Boundary terms in a cluster bound for the Hubbard model with exchange on the triangular tube at n = 5/6

Spin-½ electrons move on an infinite one-dimensional lattice with sites A, B and C in each cell. Each cell's bonds, with the far end's cell offset in brackets, are of two types:
  α (legs): A–A(1), B–B(1), C–C(1), with t = 1, J = −1
  β (rungs): A–B, A–C, B–C, with t = 2, J = −4
Each site has four bonds.

  H = Σ_bonds [−t T_ij + J S_i·S_j] + Σ_sites U d_i,

with T_ij = Σ_σ (c†_iσ c_jσ + h.c.), n_i = n_i↑ + n_i↓, d_i = n_i↑ n_i↓ and S_i the spin at i. Here U = 6. There are n = 5/6 electrons per site, or 5/2 per cell, and e is the ground-state energy per site.

Take the cluster A0 B0 C0 A1 B1, with sites numbered 1 to 5 in that order. Sites are named by position, so B1 is site B of cell 1. Which equalities between the means of equivalent operators raise its lower bound on e most, starting from equal weights?

Bounds are rounded outwards (lower ones down, upper ones up). Gaps and percentages come from the printed numbers.

Averaging a ground state over the lattice's symmetries keeps its energy and gives equivalent terms equal means. All sites are equivalent. So if a cluster operator h has the same total coefficient, for each type of term, as one cell of H − μ Σ n_i, then 3e − 2.5μ = ⟨h⟩, which is at least the lowest level λ of h over all sectors of particle number and Sᶻ. Each bound has its own best μ, and a cluster's means refer to a mixture of the lowest states of h with the right density. The cluster has the bonds α 14 25, β 12 13 23 45. Equal weights give
  h = −1.5(T_12 + T_13 + T_14 + T_23 + T_25 + T_45) + 3.6(d_1 + d_2 + d_3 + d_4 + d_5) − 1.5(S_1·S_4 + S_2·S_5) − 3(S_1·S_2 + S_1·S_3 + S_2·S_3 + S_4·S_5) − μ[0.6(n_1 + n_2 + n_3 + n_4 + n_5)],
and e ≥ −1.8728 at μ ≈ 2.37. The largest sector has 100 states. Some of the means that should agree are (uncertified)
  d_1 0.135, d_3 0.082, d_4 0.083;
  T_12 0.714, T_13 0.903, T_45 0.671;
  S_1·S_2 −0.012, S_1·S_3 −0.046, S_4·S_5 0.043;
  n_1 0.854, n_3 0.779, n_4 0.840.

Upper bounds come from trial states. Uncorrelated sites, filled at random so as to minimize just the on-site terms, have energy 0. A Hartree–Fock state (local spins up to 0.42, a net spin of 0.42 per site) gives e ≤ −1.4889. Matrix-product states of bond dimension 16, 40 and 100 give e ≤ −1.4606, −1.4803 and −1.5003. A gap is the distance from a lower bound to −1.5003, relative to the energy 1.5003 gained over the uncorrelated sites.

If operators F and G are equivalent in the lattice, a multiple of F − G may be added to h, and the best one forces ⟨F⟩ = ⟨G⟩. Below, operators are averaged over the permutations generated by (1 2)(4 5). We write X_ij = Σ_σ (c†_iσ c_jσ + h.c.) n_i,−σ, Y_ij = Σ_σ (c†_iσ c_jσ + h.c.)(n_i,−σ − n_j,−σ)², S_ij = ½ c†_i σ c_j + h.c. (σ being the Pauli matrices) and R_kij = c†_k↑ c†_k↓ (c_i↓ c_j↑ + c_j↓ c_i↑) + h.c. For the five types of operator whose means disagree most, among simple ones on up to three orbitals, imposing just the most violated relation gives
  n_1 T_23 − n_3 T_12, with mean 0.274: e ≥ −1.8551;
  T_13 − T_45, with mean 0.232: e ≥ −1.8675;
  Y_13 − Y_45, with mean 0.228: e ≥ −1.8656;
  n_4 T_23 − n_3 T_45, with mean 0.209: e ≥ −1.8675;
  n_4 T_13 − n_1 T_45, with mean 0.182: e ≥ −1.8684.
Each step below makes such trials and keeps the best, reoptimizing all coefficients. An arrow is a translation, and ~ another symmetry.
step | F | G | their sites | ⟨F⟩, ⟨G⟩ before | both after | lower bound | its rise as a share of the starting gap
1 | n_1 T_23 | n_3 T_12 | A0 B0 C0 ~ C0 A0 B0 | 0.587, 0.313 | 0.458 | −1.8551 | 4.8%
2 | n_4 T_15 | n_1 T_34 | A1 A0 B1 ~ A0 C0 A1 | −0.024, −0.254 | −0.166 | −1.8351 | 5.4%
3 | Y_13 | Y_45 | A0 C0 ~ A1 B1 | 0.428, 0.174 | 0.275 | −1.8255 | 2.6%
4 | X_42 | X_43 | A1 B0 ~ A1 C0 | 0.183, 0.070 | 0.137 | −1.8017 | 6.4%
5 | Y_13 | Y_12 | A0 C0 ~ A0 B0 | 0.315, 0.227 | 0.334 | −1.7955 | 1.7%
6 | S_1·S_34 | S_4·S_15 | A0 C0 A1 ~ A1 A0 B1 | −0.177, −0.226 | −0.212 | −1.7856 | 2.7%
7 | X_42 | X_34 | A1 B0 ~ C0 A1 | 0.175, 0.142 | 0.161 | −1.7840 | 0.4%
8 | n_1 n_3 | n_1 n_2 | A0 C0 ~ A0 B0 | 0.640, 0.600 | 0.628 | −1.7816 | 0.6%
9 | S_4·S_12 | S_1·S_45 | A1 A0 B0 ~ A0 A1 B1 | −0.034, −0.059 | −0.048 | −1.7794 | 0.6%
10 | X_14 | X_41 | A0 A1 ~ A1 A0 | 0.356, 0.327 | 0.343 | −1.7777 | 0.5%
11 | n_4 | n_1 | A1 → A0 | 0.850, 0.819 | 0.831 | −1.7769 | 0.2%
12 | n_1 T_45 | n_4 T_12 | A0 A1 B1 ~ A1 A0 B0 | 0.642, 0.611 | 0.613 | −1.7752 | 0.5%
13 | R_412 | R_413 | A1 A0 B0 ~ A1 A0 C0 | 0.061, 0.046 | 0.054 | −1.7737 | 0.4%
14 | X_13 | X_45 | A0 C0 ~ A1 B1 | 0.266, 0.250 | 0.249 | −1.7725 | 0.3%
15 | S_4·S_35 | S_3·S_15 | A1 C0 B1 ~ C0 A0 B1 | −0.065, −0.080 | −0.075 | −1.7711 | 0.4%

At step 2 the largest mismatch, 0.249 between n_4 T_13 and n_1 T_45, would have gained 0.0063, against 0.0200 for the one kept. Steps 1, 2, 3, 4, 5, 6, 7, 8, 9, 10, 12, 13, 14 and 15 bring in operators that h did not contain. Rounded to three decimals, the final certificate, at μ = 0.508, adds to h
  0.494(n_1 T_23 − n_3 T_12) + 0.085(n_4 T_15 − n_1 T_34) + 0.571(Y_13 − Y_45) + 0.904(X_42 − X_43) − 0.127(Y_13 − Y_12) + 0.823(S_1·S_34 − S_4·S_15) + 0.533(X_42 − X_34) + 0.286(n_1 n_3 − n_1 n_2) + 0.992(S_4·S_12 − S_1·S_45) + 0.692(X_14 − X_41) + 1.114(n_4 − n_1) + 0.529(n_1 T_45 − n_4 T_12) + 0.756(R_412 − R_413) + 0.677(X_13 − X_45) + 0.657(S_4·S_35 − S_3·S_15).
With 0, 1, 2, … electrons the lowest levels are about 0.00, −4.25, −6.44, −6.584, −6.584, −6.583, −4.92, −3.10, 1.03, 7.11, 14.95. The proved minimum gives e ≥ [−6.5839 + 0.508 × 2.5]/3 = −1.7713. A separate certificate, not shown, has less rounded coefficients, and its own minimum over all particle numbers gives −1.7711.

Optimizing the weights of H's terms imposes 8 relations and gives −1.8119. Whole families, with P_ij = c†_i↑ c†_i↓ c_j↓ c_j↑ + h.c., add to that:
family | more relations | lower bound | share of that gap closed
+ R_kij | 10 | −1.7733 | 12%
+ n_k S_i·S_j | 10 | −1.7764 | 11%
+ X_ij | 7 | −1.7765 | 11%
+ n_k T_ij | 10 | −1.7775 | 11%
+ S_k·S_ij | 10 | −1.7804 | 10%
+ d_k T_ij | 10 | −1.7864 | 8.2%
+ Y_ij | 3 | −1.7868 | 8.1%
+ T_ij | 1 | −1.7944 | 5.6%
+ d_k S_i·S_j | 10 | −1.7944 | 5.6%
+ S_i·S_j | 1 | −1.7969 | 4.8%
+ P_ij | 3 | −1.8011 | 3.5%
+ n_i d_j | 7 | −1.8030 | 2.9%
+ n_k n_i n_j | 3 | −1.8035 | 2.7%
+ n_i n_j | 3 | −1.8079 | 1.3%
+ the families on up to two orbitals together | 28 | −1.7699 | 13%
+ the families on up to three orbitals together | 91 | −1.7678 | 14%
The first eight families' largest mismatches at the optimized weights are R_135 0.040 against R_435 −0.066; n_4 S_3·S_5 0.060 against n_3 S_1·S_5 −0.010; X_15 0.208 against X_43 0.054; n_3 T_15 0.146 against n_4 T_35 −0.103; S_4·S_13 0.016 against S_1·S_45 −0.138; d_4 T_13 0.062 against d_1 T_45 0.036; Y_15 0.152 against Y_34 0.027; T_15 0.171 against T_34 −0.083.
The family d_i d_j, with three relations, gains next to nothing alone and has no row. The last row took 1 s from a warm start, and the 15 chosen relations reach 97% of its gain over their starting point.

The gap 0.2675 of the best bound splits among the terms of H by the difference of their uncertified means:
term | coefficient per site | mean in the bound | in the best trial state | part of the gap
d_i | 6 | 0.0893 | 0.0424 | −0.281
T_ij on α bonds | −1 | 0.9495 | 0.4658 | 0.484
S_i·S_j on α bonds | −1 | −0.0507 | 0.0739 | −0.125
T_ij on β bonds | −2 | 0.6631 | 0.4135 | 0.499
S_i·S_j on β bonds | −4 | 0.0197 | 0.0970 | −0.309

Result: −1.7678 ≤ e ≤ −1.5003, a gap of 18%. The lower bound comes from adding the families on up to three orbitals together, by a separate certificate that is not shown.